Quantum Max Cut on a graph with 7 vertices and 10 edges

On 7 qubits, hᵢⱼ = (1 − SWAPᵢⱼ)/2 projects on a singlet. Bound the top eigenvalue λ of Σ hᵢⱼ over the 10 edges 1–2, 1–6, 2–3, 2–4, 3–4, 3–7, 4–5, 4–7, 5–6, 6–7.

Bounds are rounded outwards (lower ones down, upper ones up). Percentages come from the printed bounds, and the share of λ that the matching achieves is rounded down.

Any state's score bounds λ from below. A maximum cut, {1,3,5,7} | {2,4,6}, misses 2–4, 3–7, and scores 8/2 as a product state. Singlets on the matching 1–6, 3–7, 4–5 leave 1/4 on the other edges, and score 3 + 7/4 = 4.75.

From above, a star of d edges has Σh ≤ (d+1)/2, so the positive parts of 2⟨h⟩ − 1 form a fractional matching. Its dual, yᵢ + yⱼ ≥ 1 with y = 1/2 on every vertex, gives λ ≤ (10 + 3.5)/2 = 6.75.

Squares of Hermitian operators are nonnegative, and expand by h² = h and {hᵢⱼ, hᵢₖ} = (hᵢⱼ + hᵢₖ − hⱼₖ)/2.
  (7 − 4(h₁₂ + h₂₃) − 3h₂₄)² = 49 − 26(h₁₂ + h₂₃) − 21h₂₄ − 8h₁₃ − 6(h₁₄ + h₃₄), weight 12
  (6 − 2(h₂₄ + h₄₇) − h₃₄ − 4h₄₅)² = 36 − 13(h₂₄ + h₄₇) − 7h₃₄ − 22h₄₅ − (h₂₃ + h₃₇) − 4(h₂₅ + h₅₇) − 2(h₂₇ + h₃₅), weight 5
  (6 − 5h₄₅ − 3h₅₆)² = 36 − 27.5h₄₅ − 19.5h₅₆ − 7.5h₄₆, weight 7
  (6 − 4h₁₆ − 2h₅₆ − 3h₆₇)² = 36 − 22h₁₆ − 13h₅₆ − 18h₆₇ − 4h₁₅ − 6h₁₇ − 3h₅₇, weight 14
  (4 − 3h₃₇ − h₄₇ − 2h₆₇)² = 16 − 10.5h₃₇ − 4.5h₄₇ − 8h₆₇ − 1.5h₃₄ − 3h₃₆ − h₄₆, weight 8
  (3 − 2(h₃₄ + h₃₇ + h₄₇))² = 9 − 6(h₃₄ + h₃₇ + h₄₇), weight 36
The weighted sum is ≥ 0, with constant 12×49 + 5×36 + 7×36 + 14×36 + 8×16 + 36×9 = 1976. Dropping non-edges, each coefficient of −h should reach 317:
  1–2: 12×26 = 312, short by 5
  1–6: 14×22 = 308, short by 9
  2–3: 12×26 + 5×1 = 317
  2–4: 12×21 + 5×13 = 317
  3–4: 12×6 + 5×7 + 8×1.5 + 36×6 = 335
  3–7: 5×1 + 8×10.5 + 36×6 = 305, short by 12
  4–5: 5×22 + 7×27.5 = 302.5, short by 14.5
  4–7: 5×13 + 8×4.5 + 36×6 = 317
  5–6: 7×19.5 + 14×13 = 318.5
  6–7: 14×18 + 8×8 = 316, short by 1
Since h ≤ 1, λ ≤ (1976 + 41.5)/317 < 6.3644.

Diagonalization certifies 5.65933 ≤ λ ≤ 5.65934. Measured from the lower end, the stars are 19% off and these squares 12%. At level k of a hierarchy, a semidefinite program finds the best sum of squares of degree-k polynomials in Paulis or swaps:
  Pauli level 1 (21 moments): λ ≤ 7.5690, 34% off
  swap level 1 (126 moments): λ ≤ 5.8024, 2.5% off
  Pauli level 2 (126 moments): λ ≤ 5.7017, 0.75% off
  swap level 2 (231 moments, 1 s): λ ≤ 5.65934, <0.001% off

Uncertified ⟨h⟩ at swap level 1 (in brackets, the top eigenstate): 0.65 (0.56) on 1–2, 0.54 (0.48) on 1–6, 0.71 (0.83) on 2–3, 0.46 (0.40) on 2–4, 0.23 (0.16) on 3–4, 0.57 (0.40) on 3–7, 0.71 (0.69) on 4–5, 0.62 (0.75) on 4–7, 0.69 (0.73) on 5–6, 0.63 (0.65) on 6–7. The relaxation puts 7.662 on the 21 pairs within {1…7}, where a total spin ≥ 1/2 allows (7 − 1)(7 + 3)/8 = 7.5. That constraint alone gives 5.7490, closing 37% of the gap.

Total spin 7/2 scores 0. For each lower total spin S, the top eigenvalue, and its bound from swap level 1 with ⟨hS²⟩ = S(S+1)⟨h⟩ imposed:
  S = 5/2, irrep [6,1], dimension 7 − 1 = 6: x/2 ≈ 2.707, where x² − 8x + 14 = 0; bound 2.708
  S = 3/2, irrep [5,2], dimension 21 − 7 = 14: 4.589; bound 4.645
  S = 1/2, irrep [4,3], dimension 35 − 21 = 14: 5.659; bound 5.735
Only S = 1/2 has a bound reaching λ.

By the printed squares alone, the matching achieves 4.75/6.3644 ≥ 74.6% of λ. With an integral matching the star formula would read (10 + 3)/2 = 6.5, and the squares prove that too.